An electron in a hard sphere with a cubic field and a magnetic field

In atomic units and without spin, H = ½(p + A)² + 10(x⁴ + y⁴ + z⁴ − 3x²y² − 3y²z² − 3z²x²), with A = 4(−y, x, 0), in the continuum ball r < 1, with ψ = 0 at its wall. Enclose E, the lowest level with L_z ≡ 0 mod 4 and odd parity in z. Levels are counted within that sector.

Bounds are rounded outwards (lower ones and floors down, upper ones up). Gaps come from the printed numbers.

Split off U = 10(x⁴ + y⁴ + z⁴ − 3x²y² − 3y²z² − 3z²x²) + 8(x² + y²), which is at least −20/3 in the ball. The rest, including 4L_z, separates, and local energies bound its first levels:
level | orbital (m) | at least | with U = −20/3
1 | 2p (0) | 10.09 | 3.42
2 | 4f (0) | 24.41 | 17.74
3 | 6h (−4) | 27.76 | 21.09
4 | 3p (0) | 29.83 | 23.16
5 | 6h (0) | 43.76 | 37.09

Try f = r(1 − r)Y(1, 0), where Y(ℓ, m) are normalized spherical harmonics with Condon–Shortley signs.
  (x⁴ + y⁴ + z⁴ − 3x²y² − 3y²z² − 3z²x²)Y(1, 0) = r⁴[(4√21/63)Y(3, 0) + (√2310/462)Y(5, 4) + (5√33/99)Y(5, 0) + (√2310/462)Y(5, −4)], and ⟨r⁴⟩ = 7/33.
  (x² + y²)Y(1, 0) = r²[(2/5)Y(1, 0) − (2√21/35)Y(3, 0)], and ⟨r²⟩ = 5/12.
With ⟨½p²⟩ = 21/2, E ≤ 10.5 + 4/3 ≤ 11.84, and the variance is 35.05. Temple's bound E ≥ ⟨H⟩ − variance/(ρ − ⟨H⟩) needs a floor ρ under level 2 but above ⟨H⟩, and 17.74 is one.

To raise it, replace U by sU − (20/3)(1 − s), so that every level rises with s. A floor ρ for one level then stays valid at larger s. There, each negative root of (H − ρ)v = μ(H − ρ)²v in a basis gives a floor ρ + 1/μ for one of the levels below (Lehmann). With 144 polynomials, and each s chosen beforehand from their Ritz values:
s | floor used | new floors, from level 1 | seconds, given the matrices
1 | 37.09 for level 5 | 11.25, 26.69, 30.48, 31.03 | 0.007
With ρ = 26.69 as the floor for level 2, the single function f gives about 11.833 − 35.05/14.86, so E ≥ 9.4. Two orthogonal functions, each normalized, do better:
function | row of H | row of H² | coefficient
r(1 − r)Y(1, 0) | 11.833, 3.331 | 175.076, 256.688 | 5
r(1 − r)(r − 5/8)Y(1, 0) | 3.331, 33.965 | 256.688, 1702.340 | −1
That mixture has ⟨H⟩ ≈ 296.48/26 ≈ 11.403, ⟨H²⟩ ≈ 3512.36/26 ≈ 135.091 and variance 5.06, so 11.07 ≤ E ≤ 11.41.

Lehmann's lower bound is Temple's for the best mixture. Here it and Ritz's upper bound use polynomials in r, x, y and z that vanish at the wall, and Δ ≈ 15.4 is the distance to level 2.
degree | functions | Lehmann from 17.74 | Lehmann from 26.69 | Ritz | gap/Δ | seconds, given the matrices
2 | 1 | 5.8 | 9.4 | 11.9 | 0.16 | 0.003
3 | 2 | 10.69 | 11.08 | 11.35 | 0.018 | 0.004
4 | 4 | 11.08 | 11.207 | 11.282 | 0.0049 | 0.003
5 | 6 | 11.185 | 11.237 | 11.273 | 0.0023 | 0.003
6 | 11 | 11.217 | 11.246 | 11.261 | 9.7e-4 | 0.003
8 | 24 | 11.25722 | 11.25746 | 11.25762 | 1.0e-5 | 0.004
10 | 45 | 11.257540 | 11.257574 | 11.257597 | 1.5e-6 | 0.005
12 | 76 | 11.25759403 | 11.25759419 | 11.25759430 | 7.1e-9 | 0.006

The best function has ⟨x⁴ + y⁴ + z⁴ − 3x²y² − 3y²z² − 3z²x²⟩ ≈ −0.00139 (f has 0) and ⟨x² + y²⟩ ≈ 0.143 (f has 0.167), and its largest weights are 0.99928 on Y(1, 0), 3.2e-4 on Y(5, 0), 2.5e-4 on Y(3, 0), 1.3e-4 on Y(5, −4) and 1.8e-5 on Y(5, 4) (uncertified).

Scaling the applied fields:
factor | steps in s | level 2's floor before | after | lower | upper
0.1 | 0 | 23.74 | 23.74 | 10.1069 | 10.1070
0.3 | 1 | 22.41 | 24.72 | 10.2007 | 10.2008
0.7 | 1 | 19.74 | 24.77 | 10.6704 | 10.6705
1 | 1 | 17.74 | 26.69 | 11.2575 | 11.2576
1.3 | 1 | 14.29 | 27.45 | 12.0235 | 12.0236